Lower bounds from smaller clusters, for charges (−1, −1, +2, +1) of masses (5, 2, 1, 1) in a plane

Four point charges move in a continuous plane, with H = Σ pᵢ²/2mᵢ + Σᵢ<ⱼ qᵢqⱼ/rᵢⱼ and ħ = 1. Particles 1 to 4 have charges −1, −1, +2, +1 and masses 5, 2, 1, 1. E is the bottom of the spectrum, at zero total momentum. Labels such as 13 name groups of particles. Bound E by splitting H.

Bounds are rounded outwards (lower ones down, upper ones up). Gaps, and percentages of them, come from the printed numbers.

If H is split into pieces, E is at least the sum of their ground energies. An attraction −g/r with kinetic energy νk²/2, where the momentum k is conjugate to the separation, has the ground energy −2g²/ν. An isolated pair has ν = 1/mᵢ + 1/mⱼ:
attracting pairs | g | ν | energy alone
13 | 2 | 1.2 | −20/3
14 | 1 | 1.2 | −5/3
23 | 2 | 1.5 | −16/3
24 | 1 | 1.5 | −4/3

Drop the repulsions (12, 34) and divide each particle's kinetic energy equally among its attractions. Rounded down, the pairs get ν₁₃ = ν₁₄ = 0.6; ν₂₃ = ν₂₄ = 0.75, so E ≥ −2[4/0.6 + 1/0.6 + 4/0.75 + 1/0.75] = −30.000. Better, particle 1 gives all to 13; 2 gives all to 23; 3 gives 0.65 to 13 and 0.35 to 23; 4 gives 0.5 to 14 and 0.5 to 24. Then ν₁₃ = ν₂₃ = 0.85; ν₁₄ = ν₂₄ = 0.5, and E ≥ −2[2 × 4/0.85 + 2 × 1/0.5] ≥ −26.824.

At zero total momentum p₁ can be eliminated, and any combination Σcₙpₙ with cⱼ − cᵢ = 1 (and c₁ = 0) is conjugate to the separation of i and j. A semidefinite program picks
k₁₃ = 0.446p₂ + p₃ + 0.242p₄, ν₁₃ = 0.99
k₁₄ = 0.207p₂ + 0.11p₃ + p₄, ν₁₄ = 0.735
k₂₃ = −0.588p₂ + 0.412p₃ − 0.161p₄, ν₂₃ = 1.147
k₂₄ = −0.308p₂ − 0.081p₃ + 0.692p₄, ν₂₄ = 0.786
To three decimals, Σνk² is 0.7p₂² + 1.199p₃² + 1.199p₄² + 0.4p₂·p₃ + 0.4p₂·p₄ + 0.401p₃·p₄, and twice the kinetic energy is 0.7p₂² + 1.2p₃² + 1.2p₄² + 0.4p₂·p₃ + 0.4p₂·p₄ + 0.4p₃·p₄. Unrounded, the latter minus the former is positive semidefinite. So E ≥ −2[4/0.99 + 1/0.735 + 4/1.147 + 1/0.786] ≥ −20.322.

A triple can also keep part of a repulsion. Each takes a positive part of the kinetic form, which fixes its three ν (rounded here, with their shares of the isolated values; the rest of each is spent in triples that lack that pair). Its energy is at least inf (hφ)/φ for its Hamiltonian h and any φ > 0 (Barta). Here log φ is a polynomial of 255 terms in compactified distances, and Bernstein expansions verify the infimum. With optimized shares:
134: potential −0.68/r₁₃ − 1/r₁₄ + 1.04/r₃₄, with ν₁₃ = 0.3732 (31%), ν₁₄ = 0.7917 (66%), ν₃₄ = 0.5497 (27%). Its pair 14 alone would have −2.526, and the triple is above −2.5707.
234: potential −0.62/r₂₃ − 1/r₂₄ + 0.96/r₃₄, with ν₂₃ = 0.4296 (29%), ν₂₄ = 1.0085 (67%), ν₃₄ = 0.3566 (18%). Its pair 24 alone would have −1.983, and the triple is above −2.0177.
123: potential −1.32/r₁₃ − 1.38/r₂₃ + 1/r₁₂, with ν₁₃ = 0.8104 (68%), ν₂₃ = 1.0168 (68%), ν₁₂ = 0.2298 (33%). Its pair 13 alone would have −4.300, and the triple is above −5.7447.
No attraction goes to 124. So E ≥ −2.5707 − 2.0177 − 5.7447 ≥ −10.334.

From above, 200 correlated Gaussians give E ≤ −9.545, in ball arithmetic. Relative to that energy:
pieces | E ≥ | gap | seconds
pairs, equal shares | −30.000 | 214% | –
pairs, tuned shares | −26.824 | 181% | –
pairs, mixed momenta | −20.322 | 113% | 0.04
triples | −10.334 | 8.3% | 250
Thus −10.334 ≤ E ≤ −9.545, from the row for triples. Triples close 93% of the gap that pairs leave.

The rest is uncertified. The triples' own trial energies add up to −10.179, so up to about 20% of their gap comes from bounding them, and the rest from the splitting. With the repulsions dropped, the best triples would give about −19.3. In the Gaussian state the repulsion is 3.20 (12) and 1.46 (34), or 43% of the pairs' gap of 10.777. Each triple's mean in that state exceeds its bound. The last column is the loss, relative to |E|, of the best splitting without that triple and its copies.
triple | mean | excess, over all copies | loss without it
134 | −2.3172 | 0.2535 | 16%
234 | −1.7084 | 0.3093 | 16%
123 | −5.5196 | 0.2251 | 44%

The relaxations' optimal ⟨1/r⟩, beside the Gaussian state's:
pairs | coupling | pairs' optimum | triples' optimum | Gaussians
12 | +1 | dropped | 2.7 | 3.20
13 | −2 | 8.08 | 5.9 | 6.32
14 | −1 | 5.44 | 2.3 | 0.846
23 | −2 | 6.97 | 4.5 | 4.69
24 | −1 | 5.09 | 2.3 | 0.884
34 | +2 | dropped | 1.2 | 0.729